Magnetization steps of spins 1/2 on a 12-site fragment of the triangular lattice

All 12 sites have spin s = 1/2. H = Σ J Sᵢ·Sⱼ over 17 bonds:
J = 1 on 1–2, 1–4, 1–5, 2–5, 3–4, 3–7, 4–5, 4–7, 5–8, 6–9, 6–10, 8–9, 8–11, 8–12, 9–10, 9–12, 11–12
Bound the lowest energy E(S) of each total spin. With M the total Sᶻ, which M are provably the ground state's in H − hM?

Bounds on E(S) are rounded outwards (lower ones down, upper ones up), and the largest ε is rounded up. Gaps, steps and percentages come from the printed numbers.

The polarized state has E(6) = 17×0.25 = 4.25. A magnon Σ uᵢS⁻ᵢ lowers this by ε if εuᵢ = Σⱼ J sⱼ(uᵢ − uⱼ). Here Σⱼ J sⱼ is 1.5 on {1,12}, 1 on {2,3,6,7,10,11} and 2 on {4,5,8,9}, which leads to ε(ε − 3/2)³(ε − 2)(ε² − 3ε + 1)(ε⁵ − (15/2)ε⁴ + (39/2)ε³ − (81/4)ε² + 7ε − 1/2) = 0. The largest ε is just under 2.9598. Magnons are bosons whose hard cores and SᶻSᶻ repulsion (J > 0) only raise the energy, so E(6 − k) ≥ 4.25 − 2.9598k, and ε is the saturation field.

For S = 4, split H − 2M into solvable pieces, whose minima add up to a lower bound. S(A) sums the spins on the sites A, and a ⊗ b → c gives the sizes of two spins and of their sum. M′ is a piece's own M:
  (3/4) S₁·S₂ − (3/4)M′ is least at 1/2 ⊗ 1/2 → 0: (3/4)×(−3/4) − (3/4)×0 = −9/16; likewise S₁₁·S₁₂
  (1/2) S₂·S₅ − (1/2)M′ is least at 1/2 ⊗ 1/2 → 0: (1/2)×(−3/4) − (1/2)×0 = −3/8; likewise S₈·S₁₁
  (1/4) S₃·S₇ − (3/8)M′ is least at 1/2 ⊗ 1/2 → 1: (1/4)×(1/4) − (3/8)×1 = −5/16; likewise S₆·S₁₀
  (1/4) S₄·S(1,3,7) − (1/2)M′ is least at 1/2 ⊗ 3/2 → 1: (1/4)×(−5/4) − (1/2)×1 = −13/16; likewise S₉·S(6,10,12)
  (1/4) S₅·S(2,8) − (3/8)M′ is least at 1/2 ⊗ 1 → 1/2: (1/4)×(−1) − (3/8)×(1/2) = −7/16; likewise S₈·S(5,11)
  (1/4) S₅·S(4,8) is least at 1/2 ⊗ 1 → 1/2: (1/4)×(−1) = −1/4; likewise S₈·S(5,9)
  (1/8) S(1,2,5)² − (3/8)M′ is least at spin 1/2: (1/8)×(3/4) − (3/8)×(1/2) = −3/32; likewise S(8,11,12)²
  (3/8) S(1,4,5)² − (3/8)M′ is least at spin 1/2: (3/8)×(3/4) − (3/8)×(1/2) = 3/32; likewise S(8,9,12)²
  (3/8) S(3,4,7)² − (9/8)M′ is least at spin 1/2: (3/8)×(3/4) − (9/8)×(1/2) = −9/32; likewise S(6,9,10)²
Bonds in several pieces get their full J: 3/4 + 1/4 = 1 on 1–2, 1–4, 1–5, 3–4, 3–7, 4–5; 1/2 + 2×1/4 = 1 on 2–5; 4×1/4 = 1 on 5–8 (and bonds equivalent by symmetry). The pieces' fields total 3/4 + 1/2 + 2×3/8 = 2 on 1, 2, 11, 12; 9/8 + 1/2 + 3/8 = 2 on 3, 4, 6, 7, 9, 10; 1/2 + 4×3/8 = 2 on 5, 8. Subtract the squares' s(s+1) terms, 63/16. The sum is −2×9/16 − 2×3/8 − 2×5/16 − 2×13/16 − 2×7/16 − 2×1/4 − 2×3/32 + 2×3/32 − 2×9/32 − 63/16 = −10, so at M = S, E(S) ≥ −10 + 2S.

A moment bound minimizes ⟨H⟩ requiring only ⟨O†O⟩ ≥ 0 for spin polynomials O of a given degree (at degree 3, scalars and vectors on connected sites), and that S² acts as S(S+1) in the moments used. From degree 2 it also uses two facts about a sector's lowest state: ⟨[H, Sᵢ·Sⱼ×Sₖ]⟩ = 0, and ⟨[O, [H, O]]⟩ ≥ 0 for O = Σ c Sᵢ·Sⱼ. At S = 4 the sizes are 26 (<0.1 s), 430 (0.5 s) and 901 (1 s) moments. Certified bounds on E(S), with the pieces retuned for each S:
S | multiplets | magnons ≥ | pieces ≥ | degree 1 ≥ | degree 2 ≥ | degree 3 ≥ | trial ≤
5 | 11 | 1.290 | 1.000 | −3.750 | 1.290 | 1.290 | 1.291
4 | 54 | −1.670 | −2.000 | −5.244 | −1.221 | −1.194 | −1.190
3 | 154 | −4.630 | −3.773 | −6.255 | −2.901 | −2.805 | −2.789
2 | 275 | −7.590 | −5.195 | −6.966 | −4.009 | −3.935 | −3.919
1 | 297 | −10.549 | −5.250 | −7.379 | −4.659 | −4.604 | −4.589
0 | 132 | −13.509 | −5.250 | −7.501 | −5.117 | −5.117 | −5.116

Relative to the spectrum's width, about 4.25 + 5.116 = 9.366, the worst gaps to the trial energies are 90% for magnons (at S = 0), 14% for pieces (at S = 2), 54% for degree 1 (at S = 5), 1.2% for degree 2 (at S = 3) and 0.17% for degree 3 (at S = 2).

M = S is lowest wherever its trial energy − hS is below the lower bound − hS′ of every other spin S′. That proves these steps below saturation:
  M = 0 between h = 0 and −4.604 + 5.116 = 0.512
  M = 1 between h = −4.589 + 5.117 = 0.528 and −3.935 + 4.589 = 0.654
  M = 2 between h = −3.919 + 4.604 = 0.685 and −2.805 + 3.919 = 1.114
  M = 3 between h = −2.789 + 3.935 = 1.146 and −1.194 + 2.789 = 1.595
  M = 4 between h = −1.19 + 2.805 = 1.615 and 1.29 + 1.19 = 2.48
  M = 5 between h = 1.291 + 1.194 = 2.485 and 4.25 − 1.291 = 2.959
The widest of these, at 2/3 of the full M, spans 29% of the saturation field.